Smearing bounds for a quantum plasma of four species

Point charges Z fill space on a rigid background of charge density −3/(4πr_s³), with Coulomb forces, in Hartree units. We bound the ground-state energy per particle, ε, at r_s = 0.015, 0.15, 1.5 and 4.

Species | Fixed share | Z | Mass | Statistics
A | 0.2 | 1 | 1 | Bose
B | 0.2 | 2 | 4 | Fermi, two flavours
C | 0.2 | 3 | 5 | Fermi, two flavours
D | 0.4 | 5 | 8 | Fermi, four flavours

Bounds are rounded outwards (lower ones down, upper ones up) unless marked ≈, and each species' trial energy is rounded up. Gaps come from the printed numbers.

Following Lieb and Narnhofer, smear each charge over a radius R, with a share Q(y) of it within yR. By Newton's theorem that lowers the repulsion, and with the self-energies Z²α/R added the electrostatic energy is positive. Here α = (1 + ∫₀¹Q²/y² dy)/2. The background costs ZβR²/(2r_s³) more, with β = ∫₀¹y² dQ. The best R = r_s∛(Zα/β) bounds the potential energy by −cZ^(5/3)/r_s, where c = (3/2)∛(α²β).

(a) The density ∝ (1 + 5y²)(1 − y³) has Q = (8/13)y³ + (24/13)y⁵ − (4/13)y⁶ − (15/13)y⁸, so Q²/y² = (64/169)y⁴ + (384/169)y⁶ − (64/169)y⁷ + (576/169)y⁸ − (432/169)y⁹ + (16/169)y¹⁰ − (720/169)y¹¹ + (120/169)y¹² + (225/169)y¹⁴. Then 2α = 1 + 64/845 + 384/1183 − 8/169 + 64/169 − 216/845 + 16/1859 − 60/169 + 120/2197 + 15/169 = 1076788/845845, and β = 24/65 + 120/91 − 3/13 − 12/13 = 243/455. So ∛(α/β) = 1.060 and c ≤ 0.9006.

(b) The density ∝ y²(1 + 4y) has Q = (3/13)y⁵ + (10/13)y⁶, so Q²/y² = (9/169)y⁸ + (60/169)y⁹ + (100/169)y¹⁰. Then 2α = 1 + 1/169 + 6/169 + 100/1859 = 2036/1859, and β = 15/91 + 15/26 = 135/182. So ∛(α/β) = 0.9038 and c ≤ 0.9089.

(c) The density ∝ (1 − y⁵)/y² has Q = (6/5)y − (1/5)y⁶, so Q²/y² = 36/25 − (12/25)y⁵ + (1/25)y¹⁰. Then 2α = 1 + 36/25 − 2/25 + 1/275 = 26/11, and β = 2/5 − 3/20 = 1/4. So ∛(α/β) = 1.678 and c ≤ 1.0563.

The uniform ball has α = β = 3/5 and c = 9/10, the best of these. Here ⟨Z^(5/3)⟩ = 0.2 + 0.2 × 3.1748 + 0.2 × 6.2403 + 0.4 × 14.620 = 7.9310, which one radius for all would raise to ∛(⟨Z²⟩²⟨Z⟩) = ∛(12.8² × 3.2) = 8.0635. Ideal Fermi seas bound the kinetic energy by (0.2 × 0.043505 + 0.2 × 0.034804 + 0.4 × 0.021752)/r_s² ≈ 0.024363/r_s². From above, fermions take the best of a Fermi sea, a polarized one and a polarized determinant of Gaussians on a bcc lattice while bosons take a Bogoliubov state or a bcc crystal of Gaussians. The species are either mixed but independent, or apart in neutral domains, and the table has each one's energy per particle.

r_s | 0.015 | 0.15 | 1.5 | 4
ε ≥, uniform balls of one radius | −375.6 | −47.30 | −4.828 | −1.813
ε ≥, (a) | −367.9 | −46.54 | −4.751 | −1.785
ε ≥, (b) | −372.3 | −46.98 | −4.795 | −1.801
ε ≥, (c) | −450.3 | −54.77 | −5.575 | −2.093
ε ≥, uniform balls with R ∝ ∛Z | −367.6 | −46.51 | −4.748 | −1.783
A mixed | −4.4 (Bogoliubov) | −0.68 (Bogoliubov) | −0.087 (Bogoliubov) | −0.042 (crystal)
B mixed | 144.9 (sea) | −3.03 (polarized) | −0.743 (crystal) | −0.308 (crystal)
C mixed | 45.6 (sea) | −12.71 (crystal) | −1.859 (crystal) | −0.736 (crystal)
D mixed | −237.4 (polarized) | −58.51 (crystal) | −6.954 (crystal) | −2.682 (crystal)
ε ≤, mixed | −57.7 | −26.68 | −3.319 | −1.290
A apart | −8.1 (Bogoliubov) | −1.46 (Bogoliubov) | −0.204 (Bogoliubov) | −0.082 (Bogoliubov)
B apart | 676.5 (sea) | −1.96 (sea) | −1.319 (crystal) | −0.578 (crystal)
C apart | 281.6 (sea) | −17.43 (crystal) | −3.094 (crystal) | −1.252 (crystal)
D apart | −229.3 (polarized) | −66.84 (crystal) | −8.086 (crystal) | −3.126 (crystal)
ε ≤, apart | 98.3 | −30.90 | −4.157 | −1.632
best gap/(0.9⟨Z^(5/3)⟩/r_s) | 65% | 33% | 12% | 8.5%